Is there a gap in a qubit chain with the moves 001 ↔ 100 and 011 ↔ 101?

Each site of an infinite chain has the states |0⟩, |1⟩, and H = Σhᵢ, where hᵢ acts on 3 consecutive sites as P₁ + P₂ + (1/2)P₃, with orthogonal projectors on
P₁: |001⟩ − 2|100⟩
P₂: 3|011⟩ − |101⟩
P₃: |010⟩
Bound Δ, the infimum of the positive spectrum over all finite defects and domain walls between zero-energy states.

All bounds are rounded outwards (lower ones down, upper ones up). The percentage width comes from the printed bounds, as does the percentage after “at least”, which is rounded down.

The moves conserve the count N(1). Up to period 3, the repeating patterns on which no term acts are 0 and 1.

Upper bounds. H maps a finite defect in such patterns only to other shapes and positions of it, and any positive level among these is at least Δ (z is the Bloch phase per step, tried at ±1). A search of hundreds of defects for low levels gave these examples:
- …000 1 000… only hops, in steps of 2. On it 10H = 15 − 4z − 4z⁻¹. At z = 1 this is 7/10.
- …111 0 111… only hops, in steps of 1. On it 10H = 10 − 3z − 3z⁻¹. At z = 1 this is 2/5.

On 4 sites, h₁+h₂ splits the strings on which it acts into connected classes:
0001 0100: [[2,−4], [−4,13]]/10, characteristic polynomial 10x² − 15x + 1, eigenvalues (15 − √185)/20, (15 + √185)/20
0010 1000: [[7,−4], [−4,8]]/10, characteristic polynomial 10x² − 15x + 4, eigenvalues (15 − √65)/20, (15 + √65)/20
0011 0101 1001 1100: [[11,−3,−4,0], [−3,6,0,0], [−4,0,10,−4], [0,0,−4,8]]/10, characteristic polynomial 500x⁴ − 1750x³ + 2055x² − 945x + 144, eigenvalues 0.319, 0.542, 1.04, 1.60
0110 1010: [[9,−3], [−3,6]]/10, characteristic polynomial 20x² − 30x + 9, eigenvalues (15 − 3√5)/20, (15 + 3√5)/20
0111 1011 1101: [[9,−3,0], [−3,10,−3], [0,−3,1]]/10, eigenvalues 0, 7/10, 13/10

On 5 sites, h₁+h₂+h₃ has these lowest classes:
00001 00100 10000: [[2,−4,0], [−4,15,−4], [0,−4,8]]/10, characteristic polynomial 50x³ − 125x² + 67x − 4, eigenvalues 0.0681, 0.664, 1.77
00010 01000: [[7,−4], [−4,13]]/10, eigenvalues 1/2, 3/2
00011 00101 01001 01100 10001 10100: [[11,−3,−4,0,0,0], [−3,8,0,0,−4,0], [−4,0,15,−4,0,0], [0,0,−4,17,0,−3], [0,−4,0,0,10,−4], [0,0,0,−3,−4,14]]/10, eigenvalues 0.330, 0.810, 0.991, 1.51, …
00110 01010 10010 11000: [[11,−3,−4,0], [−3,11,0,0], [−4,0,15,−4], [0,0,−4,8]]/10, characteristic polynomial (5x − 4)(50x³ − 185x² + 205x − 64), eigenvalues 0.528, 4/5, 1.29, 1.89
00111 01011 01101 10011 10101 11001 11100: [[11,−3,0,−4,0,0,0], [−3,15,−3,0,0,0,0], [0,−3,10,0,−3,0,0], [−4,0,0,19,−3,−4,0], [0,0,−3,−3,7,0,0], [0,0,0,−4,0,10,−4], [0,0,0,0,0,−4,8]]/10, eigenvalues 0.370, 0.485, 0.857, 1.02, …
01110 10110 11010: [[9,−3,0], [−3,10,−3], [0,−3,6]]/10, characteristic polynomial 200x³ − 500x² + 372x − 81, eigenvalues 0.391, 0.777, 1.33

A short certificate, checked exactly, is M = 0.35{h₁,h₂} + 0.5{h₂,h₃} + 0.15{h₃,h₄} + 0.6{h₁,h₃} + 0.4{h₂,h₄} + {h₁,h₄} + ΣᵢΣ_P aᵢ(P) g(P) Pᵢ ≥ 0, where h = Σg(P) P:
projector | g | a₁, a₂, a₃, a₄ | g − Σa
P₁ | 1 | 0.2, 0.15, 0.15, 0.11 | 0.39
P₂ | 1 | 0.1, 0.25, 0.2, 0.06 | 0.39
P₃ | 1/2 | −0.3, 0, 0.3, 0.11 | 0.39
The anticommutators have total weight 1 at each distance up to 3, as in H², and farther terms commute and have products ≥ 0. So the translates of M add up to at most H² − 0.39H, and Δ ≥ 0.39.

Lower bounds. Let εₘ be the least nonzero level of m consecutive terms with open ends. Terms more than 2 apart commute, so their products are ≥ 0, and ‖h‖ ≤ 1. Squaring the block and adding its translates, as Knabe did, then gives Δ ≥ (mεₘ − 2²)/(m − 2), which no length below makes positive. More flexibly, a semidefinite program makes Σᵢⱼhᵢhⱼ/(m − |i − j|) − γΣhᵢ/m + Y⊗1 − 1⊗Y ≥ 0 on the block, where Y acts on the excited states of m − 1 terms, within each class of strings that they connect. Over all translates Y cancels and only distant products are missing, so H² ≥ γH and Δ ≥ γ.
m | largest matrix | εₘ ≥ | in the class of | unknowns in Y | γ | seconds
3 | 7 | 0.0681 | 00001 | 22 | 0.399999 | 0.05
4 | 13 | 0.0762 | 000001 | – | not run | <0.01
5 | 24 | 0.0760 | 0000001 | – | not run | 0.01
6 | 46 | 0.0768 | 00000001 | – | not run | 0.02
7 | 86 | 0.0768 | 000000001 | – | not run | 0.04
8 | 166 | 0.0769 | 0000000001 | – | not run | 0.09
9 | 314 | 0.0769 | 00000000001 | – | not run | 0.3

What mattered at m = 3. Each version of that inequality is limited by a worst block state (uncertified), whose products at distance 0, 1, … add up to about the best γ, in units of its energy. With Y = 0 it has 19, 28, 53% of its energy on successive terms, whereas Y forces equal shares.
version | % of its energy in the leading parts of h | products by distance | γ
Y = 0 | P₁: 72, P₃: 28 | 0.862, −0.506, −0.769 | none
full | P₂: 100 | 1.000, −0.600, ≈0 | 0.399999

So 0.399999 ≤ Δ ≤ 2/5, a width of under 0.001% of the upper bound. The level ε₉ ≤ 0.0770, with ≈0, <1, ≈0, 1, <1, 5, 3, 56, 35% of its energy on successive terms, lies at least 80% below Δ: the ends put it inside the bulk gap.